A Landau-level droplet of six bosons at L = 38 with V₀, V₂ and V₄ repulsion: bounds from smaller clusters

Six bosons in the plane are restricted to one Landau level, with orbitals of angular momentum 0, 1, 2, … and total angular momentum L = 38, which leaves 3,009 states. A pair of relative angular momentum m (even) has the energy V_m = 1 at m = 0, 0.5 at m = 2, 0.25 at m = 4 and 0 beyond. Bound the least interaction energy E.

Bounds are rounded outwards (lower ones down, upper ones up), the certificate's constant down, and the first term of each S(x) up. Gaps come from the printed numbers.

The energy is Σ V_m n_m, where n_m ≥ 0 is the mean number of pairs with that m, so conditions on the n_m bound it from below. The m of the 15 pairs sum to 6/2 times the part of L that isn't in the centre of mass, so Σ m n_m ≤ 6·38/2 = 114, a mean m ≤ 38/5. That allows n₆ = 15, so it gives only E ≥ 0.

The guiding-centre structure factor at wave number √x is a mean square. Averaged over directions, that says S(x) = 3 exp(x/2) + Σ n_m L_m(x) ≥ 0, with Laguerre's L_m. With the first term rounded up, that optimum has S(0.6) ≈ 4.05 + 15·(−0.543) ≈ −4.1. Imposing it at 19 points up to x = 5 gives 1.21, at n₀ ≈ 1.21, n₆ ≈ 11.25, n₁₈ ≈ 2.08 and n₂₀ ≈ 0.449 (rounded afterwards). The rounded certificate is V_m ≥ 0.4743 − 0.0316 m + 0.51 L_m(0.5) + 0.015 L_m(4) for m = 0, 2, …, 38, so E ≥ 15·0.4743 − 0.0316·114 − 0.51·3.86 − 0.015·22.17 ≥ 1.21.

Clusters give another bound. Let e_k(M) be the least energy of k particles with angular momentum M. Any k of the six have the same energy per pair as the whole, and a mean internal M ≤ 38(k − 1)/5, so the lower convex hull of e_k over all M ≤ 38 bounds that energy. Only M near the mean are listed, but the hull also takes in the others, bounded by diagonalization or by the hull for k − 1.
k = 3, mean M ≤ 76/5: for M = 11 to 20, e₃ ≥ 0.5833, 0.2267, 0.2267, 0.2267, 0.0532, 0.0532, 0.0532, 0, 0, 0. The hull rests on M = 15 and 18, so E ≥ (15/3)·[(14/15)·0.0532 + (1/15)·0] ≥ 0.24.
k = 4, mean M ≤ 114/5: for M = 18 to 27, e₄ ≥ 0.9792, 0.9094, 0.6552, 0.6552, 0.5991, 0.5991, 0.3417, 0.3417, 0.3417, 0.3417. The hull rests on M = 20 and 24, so E ≥ (15/6)·[(3/10)·0.6552 + (7/10)·0.3417] ≥ 1.08.
k = 5, mean M ≤ 152/5: for M = 26 to 35, e₅ ≥ 1.6693, 1.6146, 1.4301, 1.3408, 1.24, 1.24, 1.1226, 0.996, 0.996, 0.8499. The hull rests on M = 30 and 33, so E ≥ (15/10)·[(13/15)·1.24 + (2/15)·0.996] ≥ 1.81.

From above, the best single configuration, in the orbitals 0² 5¹ 11³ (exponents are occupations), has n₀, n₂, …, n₁₄ ≈ 2.04, 2.17, 3.32, 3.11, 1.14, 0.45, 0.72, 0.51 and, from all its unrounded n_m, E ≤ 3.95. Diagonalization gives 0.92, 1.60, 1.93, 3.85, 2.37, 1.25, 0.89, 0.65 and E ≤ 2.21.
bound | largest matrix | E ≥ | gap/2.21 | time
pairs | 1 | 0.00 | 100% | –
pairs and S(x) | 1 | 1.21 | 45% | 20 ms
k = 3 | 44 | 0.24 | 89% | 20 ms
k = 4 | 297 | 1.08 | 51% | 0.1 s
k = 5 | 1469 | 1.81 | 18% | 3 s

For L = 35 to 40, the best of these methods, rerun at each L (reaching k = 5, 5, 5, 5, 4 and 4, with clusters capped at 1,600 states), put E in [2.13, 2.47], [2.02, 2.34], [1.91, 2.30], [1.81, 2.21], [1.11, 2.14], [1.02, 1.93].